The 5pσ level of SN²²⁺ at R = 1.5 bohr

An electron in ℝ³ has H = −½Δ − 16/r_A − 7/r_B in atomic units, with A and B fixed 1.5 apart. In ξ = (r_A+r_B)/1.5 and η = (r_B−r_A)/1.5, 5pσ has axial angular momentum m = 0, 3 nodes in ξ and one node in η. We enclose the 5pσ eigenvalue E.

Bounds are rounded outwards (lower ones down, upper ones up). Gaps and percentages come from the printed numbers, unless stated otherwise.

At R = 0 the level is the 5p state of charge 23, at −529/50. 4sσ and 5pσ never cross, so at large R they end at −8 (n = 4 on A) and −128/25 (n = 5 on A), 5pσ with parabolic numbers n₁ = 3, n₂ = 1.

With E = −(8/9)p², 2r_Ar_B(H−E) splits into
X = −∂(ξ²−1)∂ + p²(ξ²−1) − 34.5ξ on ξ > 1 and Y = −∂(1−η²)∂ + p²(1−η²) − 13.5η on |η| < 1.
Let α be X's fourth eigenvalue, and β Y's second. Both grow with p, and they cancel at the p of 5pσ. So any p and λ with α ≥ λ ≥ −β prove E ≥ −(8/9)p², and the reverse inequalities prove the reverse.

For a lower bound take p = 2.99 and λ = −6, and put ν = 34.5/2p = 75/13 and x = 5.98(ξ−1). Expand in Laguerre functions, f = e^(−x/2) Σ cₖLₖ(x). X is the diagonal 11.96(k+1/2) − ν(ν−1) − 34.5, plus D†D with D = x d/dx + x/2 − 62/13. D†D is a sum of squares that link neighbouring k. Dropping the squares that reach k ≥ 5 can only lower X + 6. It leaves a diagonal tail ≥ 9.76 and this form, exact in the proof and rounded here:
−50.03c₀² − 38.07c₁² − 26.11c₂² − 14.15c₃² − 2.195c₄² + (4.769c₀ + c₁)² + (3.769c₁ + 2c₂)² + (2.769c₂ + 3c₃)² + (1.769c₃ + 4c₄)².
Gaussian elimination, here and below on the exact form, gives the pivots −27.3 (c₀), −22.0 (c₁), −11.9 (c₂), 3.79 (c₃), 0.595 (c₄). Each negative one counts an eigenvalue under λ, and with 3 negative pivots, α ≥ −6.

On series Σ (2l+1)uₗPₗ(η) of Legendre polynomials, Y − 6 has the form Σ [(2l+1)(l²+l−19.5)uₗ² + 13.5(l+1)(uₗ−uₗ₊₁)² + 8.9401(l+1)(l+2)(uₗ−uₗ₊₂)²/(2l+3)]. Dropping the squares that reach l ≥ 7 leaves a tail ≥ 36.5 and this symmetric 7×7 band matrix:
l | diagonal | to l+1 | to l+2 | pivot
0 | −0.03993 | −13.5 | −5.960 | −0.0399
1 | −1.272 | −27 | −10.73 | 4563
2 | 21.29 | −40.5 | −15.33 | 44.7
3 | 72.60 | −54 | −19.87 | 43.9
4 | 165.7 | −67.5 | −24.38 | 60.3
5 | 283.9 | −81 | – | 117
6 | 397.9 | – | – | 264
With one negative pivot, β ≥ 6 and E ≥ −(8/9)(2.99)² ≥ −7.95.

For an upper bound keep every square, but set the coefficients with k ≥ 5 or l ≥ 7 to zero, which can only raise α and β. At p = 2.96, λ = −6.5 and ν = 1725/296, X + 6.5 gives
−50.21c₀² − 38.37c₁² − 26.53c₂² − 14.69c₃² − 2.854c₄² + (4.828c₀ + c₁)² + (3.828c₁ + 2c₂)² + (2.828c₂ + 3c₃)² + (1.828c₃ + 4c₄)² + (0.8277c₄)²,
with pivots −26.9 (c₀), −21.9 (c₁), −11.9 (c₂), 3.72 (c₃), −0.556 (c₄), so α < −6.5. Y − 6.5 gives Σ [(2l+1)(l²+l−20)uₗ² + 13.5(l+1)(uₗ−uₗ₊₁)² + 8.7616(l+1)(l+2)(uₗ−uₗ₊₂)²/(2l+3)]:
l | diagonal | to l+1 | to l+2 | pivot
0 | −0.6589 | −13.5 | −5.841 | −0.659
1 | −2.986 | −27 | −10.51 | 274
2 | 18.36 | −40.5 | −15.02 | 38.8
3 | 68.48 | −54 | −19.47 | 32.9
4 | 160.4 | −67.5 | −23.90 | 12.6
5 | 306.3 | −81 | – | −631
6 | 518.1 | – | – | 602
With 2 negative pivots, β < 6.5 and E < −7.78.

Keeping N Laguerre and L Legendre terms, and tuning p, gives these bounds on E. The spreads are the distances between the two bounds on α, and on β, at the true p.
N | L | α spread | β spread | lower | upper | gap/(−E) | time
0 | 0 | – | – | −15.7 | none | – | 5 ms
5 | 3 | 0.09 | 12 | −9.63 | −7.10 | 32% | 8 ms
5 | 5 | 0.09 | 2 | −8.23 | −7.78 | 5.7% | 7 ms
5 | 7 | 0.09 | 0.07 | −7.888 | −7.857 | 0.39% | 9 ms
6 | 9 | 8×10⁻⁵ | 0.0004 | −7.871238 | −7.871155 | 0.0011% | 7 ms
8 | 11 | 4×10⁻⁸ | 6×10⁻⁷ | −7.87116806 | −7.87116793 | 1.7×10⁻⁶% | 8 ms
The first row, with no squares, solves 14p + 17.25/p − 297.5625/p² = 46. With long cuts but one whole group of squares omitted, the bound is −11.2 without 13.5(1−η) (42% too low), −10.3 without D†D (31% too low) and −9.16 without p²(1−η²) (16% too low).

Uncertified, the eigenfunctions of X and Y for 5pσ have ⟨ξ⟩ = 2.073, ⟨ξ²⟩ = 5.317, ⟨η⟩ = 0.508 and ⟨η²⟩ = 0.370. So ⟨1/r_A⟩ = (4/3)(2.073 + 0.508)/(5.317 − 0.370) = 0.696, ⟨1/r_B⟩ = (4/3)(2.073 − 0.508)/(5.317 − 0.370) = 0.422. Their unrounded values give ⟨−½Δ⟩ = 6.21 and, by the virial theorem, dE/dR = 1.1.

Changing B's charge at R = 1.5, cuts that reach a gap of 0.01% before rounding give:
Z_B | p | N | L | E
0 | 2.4 | 5 | 9 | [−5.1202, −5.1199]
1.75 | 2.5 | 6 | 9 | [−5.7738, −5.7736]
3.5 | 2.7 | 6 | 9 | [−6.4491, −6.4489]
5.25 | 2.8 | 6 | 9 | [−7.1474, −7.1472]
7 | 3.0 | 6 | 9 | [−7.8713, −7.8711]
8.75 | 3.1 | 6 | 8 | [−8.6279, −8.6269]
10.5 | 3.3 | 6 | 8 | [−9.4420, −9.4413]